Ground-state bootstrap of two coupled Kerr oscillators with one-photon driving

Bosonic modes a and b have, with no cut-off on the number of quanta,
  H = a†²a² − a†a + 2b†²b² − 4b†b − (b† + b) − 2a†b†ab.
Bound its lowest eigenvalue E₀ on both sides.

Bounds, including derived ones, are rounded outwards (lower ones down, upper ones up). Widths, growth factors and percentages come from the printed numbers, and keep two significant digits.

H conserves a†a. Means are taken in a ground state, averaged over all phase rotations that fix H and complex conjugation, so they are real. The equations of motion are
  [a, H] = 2a†a² − 2b†ab − a
  [b, H] = −2a†ab + 4b†b² − 4b − 1
Stationarity, ⟨[O, H]⟩ = 0, gives
  O = b: −2⟨a†ab⟩ + 4⟨b†b²⟩ − 4⟨b⟩ − 1 = 0
  O = b²: −4⟨a†ab²⟩ + 8⟨b†b³⟩ − 4⟨b²⟩ − 2⟨b⟩ = 0
No operator lowers the ground energy, so ⟨O†[H, O]⟩ ≥ 0:
  O = a: −2⟨a†²a²⟩ + 2⟨a†b†ab⟩ + ⟨a†a⟩ ≥ 0
  O = a†: 2⟨a†²a²⟩ − 2⟨a†b†ab⟩ + 3⟨a†a⟩ − 2⟨b†b⟩ − 1 ≥ 0
  O = b: 2⟨a†b†ab⟩ − 4⟨b†²b²⟩ + 4⟨b†b⟩ + ⟨b⟩ ≥ 0
  O = b†: −2⟨a†b†ab⟩ + 4⟨b†²b²⟩ − 2⟨a†a⟩ + 4⟨b†b⟩ − ⟨b⟩ − 4 ≥ 0
  O = a†b: 4⟨a†²b†a²b⟩ − 6⟨a†b†²ab²⟩ + 11⟨a†b†ab⟩ − 6⟨b†²b²⟩ + ⟨a†ab⟩ + 3⟨b†b⟩ + ⟨b⟩ ≥ 0

For a short certificate, H equals −19.7 + v†Gv, where the positive pivots of G's Gaussian elimination show that it is a sum of squares:
  v = (b², b†b, a†a, b, b†, 1), G = [0.024, 0, 0, −0.06499, 0, 0.0803; 0, 1.976, −1, 0.46449, −0.3995, −3.191; 0, −1, 1, −0.2164, 0.2164, −1; −0.06499, 0.46449, −0.2164, 0.31023, −0.0803, −1.127; 0, −0.3995, 0.2164, −0.0803, 0.09577, 0.5265; 0.0803, −3.191, −1, −1.127, 0.5265, 19.60423], pivots ≈ 0.024, 2.0, 0.49, 0.024, 0.0076, 0.17
So E₀ ≥ −19.7. With squares only, the optimum has ⟨(a†a − 5)(a†a − 6)⟩ = −0.14, which no whole number of quanta allows. Imposing the sign of such products, near the mean numbers that diagonalization gives for the Kerr modes and their total, closes 26% of its distance from the best upper bound found below.

By themselves, squares O†O with O above degree 2 add nothing, since their leading terms can't cancel. They count in the rows that impose both ⟨O†O⟩ ≥ 0 and ⟨O†[H, O]⟩ ≥ 0, which do not use the products. The table has the least and greatest ⟨H⟩ that the constraints allow, for all O up to a degree, from exactly checked semidefinite duals. The width between them is relative to 9.57, the best upper bound's gain over the best coherent state, whose energy is about −9.757.

constraints | free moments | lower | upper | width | seconds
squares only | 13 | −19.3910 | none | — | 0.03
squares and such products | 13 | −19.3756 | none | — | 0.05
both, degree 2 | 17 | −19.386 | −4.83 | 1.5 | 0.06
both, degree 3 | 30 | −19.349 | −18.41 | 0.098 | 0.1
both, degree 4 | 46 | −19.347 | −19.11 | 0.025 | 0.4
both, degree 5 | 65 | −19.347 | −19.21 | 0.014 | 2
both, degree 6 | 87 | −19.346 | −19.21 | 0.014 | 11

A trial state with 30 oscillator states a mode gives E₀ ≤ −19.331. With constraints left out at degree 5, each bound's distance from the opposite end of the best interval, [−19.346, −19.331], grows by the factor in brackets:

restriction | lower | upper
O above degree 2 only annihilates | −19.367 (×2.3) | −4.83 (×110)
O above degree 2 has at most one creation operator | −19.351 (×1.3) | −8.27 (×81)
no O above degree 2 mixes modes | −19.355 (×1.5) | −12.53 (×50)
⟨O†[H, O]⟩ ≥ 0 only to degree 4, stationarity kept | −19.347 (×1.0) | −19.16 (×1.4)
⟨O†O⟩ only to degree 4 | −19.347 (×1.0) | −19.21 (×1.0)

With ⟨H⟩ at most the trial state's energy, the constraints bound other means, beside uncertified values.

mean of | certified at degree 5 | an optimum with squares only
a†a | [4.99, 5.36] | 5.18
b†b | [4.08, 4.27] | 4.18
a†²a² | [19.9, 23.3] | 21.61
a†b†ab | [20.4, 22.9] | 21.61

The best coherent state, rounded to a = 1.8 and b = 1.7, gives E₀ ≤ −9.725. On the Fock states |5, 2⟩, |5, 3⟩, |5, 4⟩, |5, 5⟩, |5, 6⟩,
  H = [−9, −√3, 0, 0, 0; −√3, −15, −2, 0, 0; 0, −2, −17, −√5, 0; 0, 0, −√5, −15, −√6; 0, 0, 0, −√6, −9],
and the vector (0.08, 0.5, 1, 0.6, 0.14) gives E₀ ≤ −19.326. The ratio ⟨a†²a²⟩/⟨a†a⟩² is in [0.69, 0.94], so the number distribution is narrower than Poisson's.